Error bounds on the inverse-distance sum at N in fluoramine

Fluoramine, NH₂F, has the mirror plane yz, with z pointing from N to F and the NH₂ bisector tilted by ω from −z towards +y. It has N–H = 1.03 Å, N–F = 1.42 Å, ∠HNH = 104° and ω = 70°. Ĥ is the Coulomb Hamiltonian of 14 electrons (4 more are frozen) in 10 orbitals: 3a′² 4a′² 1a″² 5a′² 6a′² 2a″² 7a′² of Hartree–Fock (RHF) in cc-pVDZ, and the 3 virtual combinations closest to the STO-3G space. Its rounded integrals define a finite-basis problem, not the continuum one. Energies are in mEh, with totals counted from E(RHF) = −154.971 Eh. The Fock levels are 3a′ −1593 (84% on F), 4a′ −1127 (57% on N), 1a″ −731 (40% on N), 5a′ −692 (66% on F), 6a′ −649 (74% on F), 2a″ −576 (63% on F), 7a′ −462 (75% on N), 8a′ 375 (63% on N), 9a′ 544 (60% on H) and 3a″ 562 (58% on H). Percentages are uncertified weights of orbitals on sets of like atoms and, below, of vectors in excitations i → a of the RHF determinant (only the largest are listed).

ψ is the lowest of 2528 ¹A′ states (in Cs), and A is the inverse-distance sum at N, Σ1/r over the active electrons, with r measured from the N nucleus (in a₀⁻¹). Operators are projected on these states. Enclose ⟨A⟩ in ψ from the means E, a and standard deviations σ, Δ of Ĥ, A in trial states φ: configuration interaction truncated by excitation rank. A sharp floor under the second level may be used. Bounds are rounded outwards. Widths are taken from the printed bounds; other table entries, intermediate steps and diagnostics use unrounded values.

As an exception, ratios quoted in the text come from the printed numbers. Bounds on sin θ and the margin after ± are rounded up, and the worst-case cos θ down.

The one-electron matrix of A has the rounded eigenvalues 0.303, 0.358 (×2), 0.442, 0.451, 0.454, 0.962, 1.09, 1.135, 1.249. Filling the unrounded ones from either end with 7 pairs gives A₋ = 6.65 ≤ A ≤ A₊ = 11.57. Shell by shell, RHF gives 2×0.4624 (3a′) + 2×0.8808 (4a′) + 2×0.6154 (1a″) + 2×0.5253 (5a′) + 2×0.5016 (6a′) + 2×0.5128 (2a″) + 2×0.8020 (7a′) ≈ 8.601. The determinant's Δ² = 2×0.322² (4a′ → 9a′) + 2×0.274² (1a″ → 3a″) + 2×0.204² (2a″ → 3a″) + 2×0.201² (6a′ → 8a′) + 2×0.172² (5a′ → 8a′) + 2×0.128² (5a′ → 9a′) + … ≈ 0.847², and its σ² = 398² is 8.7% 6a′² → 8a′², 6.8% 5a′ 6a′ → 8a′² and 6.1% 4a′ 1a″ → 9a′ 3a″. The second ¹A′ level (85% 7a′ → 8a′), rounded down, is β = 247. A verified Cholesky factorization of Ĥ − β plus a rank-one term proves that only ψ lies below it (this step needs the whole matrix, and is not timed below).

Write ψ = φ cos θ + χ sin θ, with χ ⊥ φ. Any admixture of levels above β adds to the spread of φ's energy, so (Temple, Eckart) tan θ ≤ σ/(β − E), which for CISD is 104.4/(247 + 84.1): at worst, sin θ = 0.301 and cos θ = 0.9536. If B ⪰ 0 has mean b in φ, Cauchy–Schwarz gives ⟨B⟩ ≥ ⟨ψ|B|φ⟩²/b ≥ (b cos θ − Δ sin θ)²/b for a positive bracket (Weinhold). Here a = 8.620 and Δ = 0.7208. For B = A − 6.65 the bracket is 1.970×0.9536 − 0.7208×0.301 = 1.662, so ⟨A⟩ ≥ 6.65 + 1.662²/1.970 ≈ 8.05. For B = 11.57 − A the bracket is 2.950×0.9536 − 0.7208×0.301 = 2.596, so ⟨A⟩ ≤ 11.57 − 2.596²/2.950 ≈ 9.29. Without Δ, the bound a ± (A₊ − A₋) sin θ = 8.620 ± 1.49 is 2.4 times as wide.

The same steps for each trial state, with the milliseconds taken to find it, give:
φ | dimension | ms | E | σ | a | Δ | sin θ ≤ | lower | upper
RHF | 1 | <0.1 | 0.0 | 398 | 8.601 | 0.847 | 0.850 | 6.69 | 11.33
CISD | 136 | 0.8 | −84.1 | 104 | 8.620 | 0.721 | 0.301 | 8.05 | 9.29
CISDT | 604 | 13 | −84.8 | 94.5 | 8.617 | 0.718 | 0.274 | 8.11 | 9.21
CISDTQ | 1528 | 240 | −87.5 | 13.4 | 8.618 | 0.709 | 0.0402 | 8.55 | 8.68
CISDTQ5 | 2268 | 780 | −87.5 | 9.98 | 8.618 | 0.708 | 0.0299 | 8.574 | 8.664

Every interval contains the RHF value, 8.6008, so the direction of the correlation shift is not decided. The width at CISDTQ5 is 5.1 times 0.0176, the distance from RHF's 8.6008 to the uncertified true 8.6184.

Diagonalization (uncertified) gives E₀ = −87.49 and ⟨A⟩ = 8.6184, and locates the slack. For some of the trial states, the table compares the bound on sin θ that an exact E₀ would allow with the true value, and then shows what the error χ is made of and how much it changes ⟨A⟩:
φ | E − E₀ | Eckart's √((E − E₀)/(β − E₀)) | true sin θ | χ | unsigned cosine of χ and (A − a)φ | linear term, sin 2θ ⟨χ, Aφ⟩ | ⟨A⟩ − a
CISD | 3.4 | 0.11 | 0.035 | 65% quadruples | 0.053 | −0.0027 | −0.0021
CISDT | 2.7 | 0.090 | 0.030 | 92% quadruples | 0.036 | 0.0015 | 0.0018
CISDTQ | 0.040 | 0.011 | 0.0030 | 53% 5-fold excitations | 0.031 | −0.00013 | −0.00013
CISDTQ5 | 0.020 | 0.0078 | 0.0020 | 98% 6-fold excitations | 0.0082 | 2.4×10⁻⁵ | 2.6×10⁻⁵

At CISDT, the bound on sin θ is 9.1 times the truth: it allows for an error only 334 above E₀, while the root-mean-square excitation is 3190. For CISDT, (A − a)φ is 92% singles and χ mainly quadruples, and taking the two as parallel overstates the linear term 28-fold.

With CISDTQ5's sin θ ≤ 0.0299, the same quantity at some other places (* averaged over equivalent places) is bounded too:
place | range | RHF | a | Δ | lower | upper
F | [6.47, 13.08] | 11.746 | 11.707 | 0.616 | 11.665 | 11.745
H* | [4.94, 7.8] | 5.834 | 5.853 | 0.263 | 5.836 | 5.871

This proves the order H < N < F.

Varying N–F, with new orbitals, CISDTQ5 gives:
N–F | β − E | σ | sin θ ≤ | range | a | Δ | lower | upper
1.20 Å | 515 | 7.66 | 0.0149 | [7.15, 11.9] | 9.112 | 0.730 | 9.089 | 9.134
1.42 Å | 334 | 9.98 | 0.0299 | [6.65, 11.57] | 8.618 | 0.708 | 8.574 | 8.664
1.70 Å | 189 | 13.1 | 0.0688 | [6.2, 11.3] | 8.19 | 0.687 | 8.08 | 8.30
1.90 Å | 127 | 15.1 | 0.119 | [5.96, 11.17] | 7.97 | 0.678 | 7.78 | 8.18
2.30 Å | 59 | 18.3 | 0.299 | [5.59, 11.02] | 7.68 | 0.665 | 7.13 | 8.35

So ⟨A⟩ falls at each step up to 1.70 Å.